Free energy of the spin-½ XY antiferromagnet in a field on the square lattice with two types of bond at T = 4

The infinite square lattice has sites A and B in each cell (x,y). With a bare letter meaning cell 0, the bonds of type 1 are the translates of A–A(0,1), A–B and A–B(−1,0); those of type 2 are the translates of B–B(0,1). Each site has Pauli matrices X, Y, Z, and H is the sum of XᵢXⱼ + YᵢYⱼ over bonds of type 1, (1/2) XᵢXⱼ + (1/2) YᵢYⱼ over bonds of type 2 and −2 Zᵢ over sites. Bound f = −T ln tr e^(−H/T) per site.

Bounds are rounded outwards (lower ones down, upper ones up). Gaps and their scale Δ come from the printed numbers, and Δ is rounded up.

Cover the lattice with copies of a tile of N sites. The product of their Gibbs states gives Nf ≤ −T ln tr e^(−H_tile/T) + ⟨cut bonds⟩ (Gibbs–Bogoliubov). For a lower bound, put bonds related by H's symmetries in one class, and divide each coupling in the tile by the share of its class that the tiles keep. H is then the mean of that tiling's symmetric images, and as f is concave in H, Nf is at least the scaled tile's free energy.

The tile 1 = A, 2 = B has these levels, with Sᶻ = ΣZᵢ/2.
Sᶻ = 0: on ↑↓, ↓↑, [0, 2; 2, 0] gives −2, 2
Sᶻ = ±1: 0
These are without the field, which adds −4 Sᶻ.
The trace is e^(1) + e^(1/2) + e^(−1/2) + e^(−1) ≈ 5.3414, and the cut bonds average zero, so f ≤ −3.3509. It lacks a class of bond, and so gives no lower bound.

The tile 1 = A(0,−1), 2 = B(0,−1), 3 = A, 4 = B, repeated by (1,0) and (0,2), has these levels.
Sᶻ = 0: on ↑↑↓↓, ↑↓↑↓, ↑↓↓↑, ↓↑↑↓, ↓↑↓↑, ↓↓↑↑, [0, 0, 1, 2, 0, 0; 0, 0, 2, 2, 0, 0; 1, 2, 0, 0, 2, 2; 2, 2, 0, 0, 2, 1; 0, 0, 2, 2, 0, 0; 0, 0, 2, 1, 0, 0] gives −5, −1, 0 (×2), 1, 5
Sᶻ = ±1: on ↑↑↑↓, ↑↑↓↑, ↑↓↑↑, ↓↑↑↑, [0, 2, 1, 0; 2, 0, 0, 2; 1, 0, 0, 2; 0, 2, 2, 0] gives (−3 − √17)/2, (3 − √17)/2, (−3 + √17)/2, (3 + √17)/2
Sᶻ = ±2: 0
These are without the field, which adds −4 Sᶻ.
The trace is e^(2) + e^(1.89) + e^(5/4) + e^(1.14) + e^(0.86) + … ≈ 30.382, so f ≤ −3.4138. Scaling 1–2, 1–3, 2–4, 3–4 by 2 makes the trace e^(2.78) + e^(5/2) + e^(2) + e^(1.28) + e^(0.78) + … ≈ 49.296, so f ≥ −3.8979.

These are the bounds from the tiles found to keep the most squared coupling, with times that leave out that search.
N | bonds kept | f ≥ | f ≤ | time
2 | 1 of 4 | – | −3.3509 | <0.01 s
4 | 4 of 8 | −3.8979 | −3.4138 | <0.01 s
6 | 7 of 12 | −3.8346 | −3.4345 | 0.02 s
8 | 10 of 16 | −3.7669 | −3.4629 | 0.03 s
10 | 13 of 20 | −3.7424 | −3.4654 | 0.2 s
12 | 17 of 24 | −3.7039 | −3.4838 | 2 s

Now order the sites by y, then x, then letter. Give each a shield, a few earlier sites, and let h be its bonds to earlier sites plus its field. By strong subadditivity, f is at least the mean over sites of ⟨h⟩ − T[S(site and shield) − S(shield)]. Each term alone is at least −T ln λmax(R), where R is e^(−h/T) traced over the site.
A has the earlier neighbours B(−1,0), A(0,−1), and R has eigenvalues 2.255, 2.483, 2.570, 2.798. Its shield then grows by B(0,−1), A(1,−1), A(−1,0).
B has the earlier neighbours A, B(0,−1), and R has eigenvalues 2.288, 2.395, 2.449, 2.557. Its shield then grows by A(1,−1), B(1,−1), A(2,−1).
So −2 ln(2.798 × 2.557) gives f ≥ −3.94. The Markov entropy decomposition instead minimizes that mean over density matrices that agree wherever their images under H's symmetries overlap, with shields grown to k sites. Its gap to the best tiling's f ≤ −3.4838 is given relative to Δ = 0.813, the most that the best lower bound lets f lie below −T ln 2.
k | unknown averages | f ≥ | gap/Δ | time
2 | 18 | −3.6994 | 27% | 0.1 s
3 | 48 | −3.6008 | 14% | 0.1 s
4 | 223 | −3.5883 | 13% | 0.3 s
5 | 691 | −3.5851 | 12% | 2 s

These are some uncertified averages in the density matrices that attain those bounds, with a dash where none of them holds the sites.
average | k = 2 | k = 3 | k = 5
⟨XX⟩ on A, A(0,1) | −0.267 | −0.227 | −0.210
⟨XX⟩ on A, B | −0.257 | −0.222 | −0.207
⟨XX⟩ on B, B(0,1) | −0.228 | −0.136 | −0.122
⟨Z⟩ on A | 0.360 | 0.377 | 0.382
⟨Z⟩ on B | 0.393 | 0.406 | 0.409
⟨XX⟩ on A, B(0,−1) | 0.481 | 0.145 | 0.076
⟨XX⟩ on B(−1,0), B(0,−1) | – | −0.299 | −0.039
⟨XX⟩ on A, A(1,−1) | – | −0.351 | −0.033

For comparison, the high-temperature series −T ln 2 − (29/8)T⁻¹ + (1619/192)T⁻³ is no bound. It is set beside the bounds on f here.
T | k = 4 ≥ | tiles ≤ | series
16 | −11.316 | −11.286 | −11.315
8 | −5.985 | −5.929 | −5.982
4 | −3.589 | −3.483 | −3.547
2 | −2.733 | −2.540 | −2.145
1 | −2.558 | −2.255 | 4.114